The quadrupole moment Θ_zz of SH⁻ from density matrices under an energy cap

SH⁻ has a bond of 1.35 Å, with z pointing from S to H. Ĥ is the Coulomb Hamiltonian of 8 electrons (10 more are frozen) in 9 orbitals: 4σ² 5σ² 2π⁴ of Hartree–Fock (RHF) in aug-cc-pVDZ, and the span of their 5 most occupied MP2 natural virtuals. Its rounded integrals define a finite-basis problem, not the continuum one. Energies are in mEh, with totals counted from E(RHF) = −398.134 Eh. The Fock levels are 4σ −645 (81% on S), 5σ −253 (66% on S), 2π −95 (100% on S), 6σ 603 (56% on S), 3π 704 and 1δ 845. Percentages are uncertified weights of orbitals on atoms and, below, of vectors in excitations i → a of the RHF determinant (only the largest are listed).

ψ is the lowest of 1380 ¹A₁ states (in C₂v), and A is the quadrupole moment Θ_zz, ½Σq(3z² − r²) over all charges q, about the centre of nuclear charge (in ea₀²). Operators are projected on these states. Enclose ⟨A⟩ in ψ by semidefinite programs over the 498 elements of the one- and two-electron density matrices, given the electron number N, the spin S and an upper bound U on the energy. Bounds are rounded outwards. Widths are taken from the printed bounds; other table entries, intermediate steps and diagnostics use unrounded values.

The one-electron matrix of A has the rounded eigenvalues −5.63, −2, 0.11 (×2), 0.75, 1.63 (×2), 1.96 (×2), and the nuclei and frozen electrons add 5.90. Filling the unrounded ones from either end with 4 pairs gives A₋ = −9 ≤ A ≤ A₊ = 20.3. Shell by shell, RHF gives 5.900 (nuclei and frozen electrons) − 2×0.746 (4σ) − 2×3.176 (5σ) + 4×1.301 (2π) ≈ 3.26. Every state has ⟨O†O⟩ ≥ 0 for O ~ aa (D), a†a† (Q) and a†a (G), and ⟨O†O + OO†⟩ ≥ 0 for aaa (T1) and a†aa (T2). For O ~ a†a that keep its spin and spatial symmetry, the eigenstate ψ also obeys 8 Brillouin equations ⟨[Ĥ, O]⟩ = 0 (B) and, being the lowest, stability, ⟨[O†, [Ĥ, O]]⟩ ≥ 0 (St). So ⟨A⟩ lies between the extremes of A over all density matrices that pass these tests and have ⟨Ĥ⟩ ≤ U; no gap is needed. With U = −85.56, from full CI, verified dual solutions give these intervals, whose widths are in units of 0.119, the distance from RHF's 3.258 to the uncertified true 3.377:
conditions | largest block | seconds | energy ≥ | ⟨A⟩ | width
D and occupations ≤ 2 | 17 | 0.35 | −2189 | [−8.2, 17.3] | 210
DQ | 17 | 0.41 | −499 | [−2.2, 9.2] | 96
DQG | 25 | 0.91 | −103 | [2.1, 4.7] | 22
DQG + B | 25 | 0.86 | −103 | [3.01, 3.77] | 6.4
DQG + T1 + T2 | 196 | 60 | −86.01 | [3.17, 3.58] | 3.4
DQG + T1 + T2 + B | 196 | 51 | −86.01 | [3.327, 3.426] | 0.83

B removes 71% of the DQG width. It cannot raise the energy bound, since the relaxed set is closed under orbital rotations. T1 and T2 take the distance from that bound to U from 17.44 to 0.45, for which a square-root law predicts a width of 2.6×√(0.45/17.44) ≈ 0.42; it is 0.41. Keeping occupations between 0 and 2, DQG + B gives [2.6, 3.9] without D, [2.6, 3.9] without Q and [−1.1, 7.7] without G.

On states of this N and S, with the squares O†O sorted by O's spin, the DQG certificates read, with rounded multipliers, A − 2.1 ⪰ 0.0364(U − Ĥ) + squares, whose mean in ψ includes 44% from singlet G, 26% from triplet G and 14% from singlet D; and 4.7 − A ⪰ 0.0354(U − Ĥ) + squares, whose mean in ψ includes 46% from singlet G, 20% from triplet G and 15% from triplet D. DQG's extreme one-electron density matrices (uncertified) differ most in:
element | of A | at the minimum | in ψ | at the maximum
4σ–6σ | 2.3 | −0.127 | 0.008 | 0.136
5σ–6σ | 1.24 | −0.094 | 0.017 | 0.144
2π–3π | 0.88 | −0.069 | 0.009 | 0.099
5σ | −3.18 | 1.964 | 1.966 | 1.939
The minimum has |⟨[Ĥ, O]⟩| = 250 for the rotation of 4σ into 6σ, and a violated doublet T2 condition, led by a†(6σ) a(2π) a(6σ). The maximum has |⟨[Ĥ, O]⟩| = 240 for the rotation of 4σ into 6σ, and a violated doublet T2 condition, led by a†(3π) a(3π) a(2π).

Looser caps give these intervals, beside the extremes over genuine states under the same cap:
cap U | all ¹A₁ states (uncertified) | DQG | DQG + B | DQG + B + St
none | – | [−9.0, 20.3] | [−6.6, 18.0] | [−6.1, 16.2]
0 (RHF) | [0.6, 6.1] | [0.3, 6.4] | [1.9, 4.5] | [1.9, 4.5]
−81.8 (CISD) | [2.8, 4.0] | [2.0, 4.8] | [2.96, 3.81] | [2.96, 3.81]
−85.56 (full CI) | [3.348, 3.406] | [2.1, 4.7] | [3.01, 3.77] | [3.01, 3.77]

Under the RHF and CISD caps, DQG + B gives a narrower interval than perfect knowledge of which density matrices belong to states would. With no cap, B and St leave 76% of DQG's interval, and B alone 84%. The RHF value, 3.2583, is first excluded by DQG + T1 + T2 + B, and that proves that correlation in this space raises ⟨A⟩ by 0.068 to 0.168 ea₀². ⟨A⟩ is positive, as DQG is the first to prove.